A renormalized lower bound for the spin-1 XYZ chain with a field along z

Each site n ∈ ℤ has a spin Sₙ of length 1 (ħ = 1), and

H = Σₙ [SˣₙSˣₙ₊₁ + 0.5 SʸₙSʸₙ₊₁ + 0.4 SᶻₙSᶻₙ₊₁ − 3 Sᶻₙ].

Bound the ground-state energy per site, e, by consistent marginals that a matrix-product tensor compresses.

Bounds are rounded outwards (lower ones down, upper ones up). Gaps come from the printed numbers.

Take the matrix-product state with A(+) = [[30, 0], [0, −12]], A(0) = [[0, 8], [−8, 0]] and A(−) = [[1, 0], [0, −2]]. On the entries 11, 12, 22 of a symmetric M, its transfer map M → ΣAMAᵀ is [[901, 0, 64], [0, −426, 0], [64, 0, 148]], with leading eigenvalue 906.40. Contracting with the fixed point [[0.922, 0], [0, 0.078]] (shown rounded) on both sides gives ⟨SˣₙSˣₙ₊₁⟩ = −0.08011, ⟨SʸₙSʸₙ₊₁⟩ = 0.06132, ⟨SᶻₙSᶻₙ₊₁⟩ = 0.97695 and ⟨Sᶻₙ⟩ = 0.98591, so e ≤ −2.6164. Bond dimension χ = 16 gives e ≤ −2.616841. The best product state found has −2.600000, which puts the correlation energy at about 0.016841. Gaps to −2.616841, in brackets below, are fractions of that.

Minimizing the energy over density matrices of a window whose left and right marginals agree gives e ≥ −2.630 on 2 sites (78%), −2.6223 on 3 (32%), −2.6191 on 4 (13%) and −2.61779 on 5 (5.6%), the last in 3 s.

Beyond four sites, keep only ω = (1⊗W⊗1)ρ(1⊗W⊗1)ᵀ, of side 9χ², where W sends the inner spins to the product of their matrices: ++ → [[900, 0], [0, 144]], +0 → [[0, 240], [96, 0]], +− → [[30, 0], [0, 24]], 0+ → [[0, −96], [−240, 0]], 00 → [[−64, 0], [0, −64]], 0− → [[0, −16], [−8, 0]], −+ → [[30, 0], [0, 24]], −0 → [[0, 8], [16, 0]], −− → [[1, 0], [0, 4]], and so on. If R and L multiply in one more spin's matrix on the right and on the left, the next length's ω′ ⪰ 0 has tr_right ω′ = (1⊗R)ω(1⊗R)ᵀ and tr_left ω′ = (L⊗1)ω(L⊗1)ᵀ. The state is also averaged over the rotation by π about z, which the four-site ρ must respect. The true state meets all these conditions whatever the tensor, so each entry below is a lower bound on e. A column ends when it stalls, closes the gap or grows costly.

sites | side of ρ | the tensor above | a χ = 3 tensor with energy −2.616841
6 | 729 | −2.61725 (2.4%), 0.3 s | −2.61725 (2.4%), 2 s
8 | 6561 | −2.616921 (0.48%), 0.5 s | −2.616921 (0.48%), 3 s
12 | 3¹² | −2.616846 (0.030%), 0.9 s | −2.616846 (0.030%), 9 s
16 | 3¹⁶ | −2.616843 (0.012%), 1 s | −2.616843 (0.012%), 18 s

Compression leaves a gap of 0.000002 at best in this table, 475 times smaller than the 0.000949 of five full sites. A random χ = 2 tensor gives −2.61779 (5.6%) on 12 sites. Altogether −2.616843 ≤ e ≤ −2.616841. The lower bound comes from the table's entry for 16 sites and χ = 3, and the upper from the state with χ = 16, by separate certificates that are not printed.

uncertified mean | optimum on 16 sites, χ = 3 | a trial state of large χ
SˣₙSˣₙ₊₁ | −0.0744 | −0.0744
SʸₙSʸₙ₊₁ | 0.0598 | 0.0598
SᶻₙSᶻₙ₊₁ | 0.9811 | 0.9811
Sᶻₙ | 0.9883 | 0.9883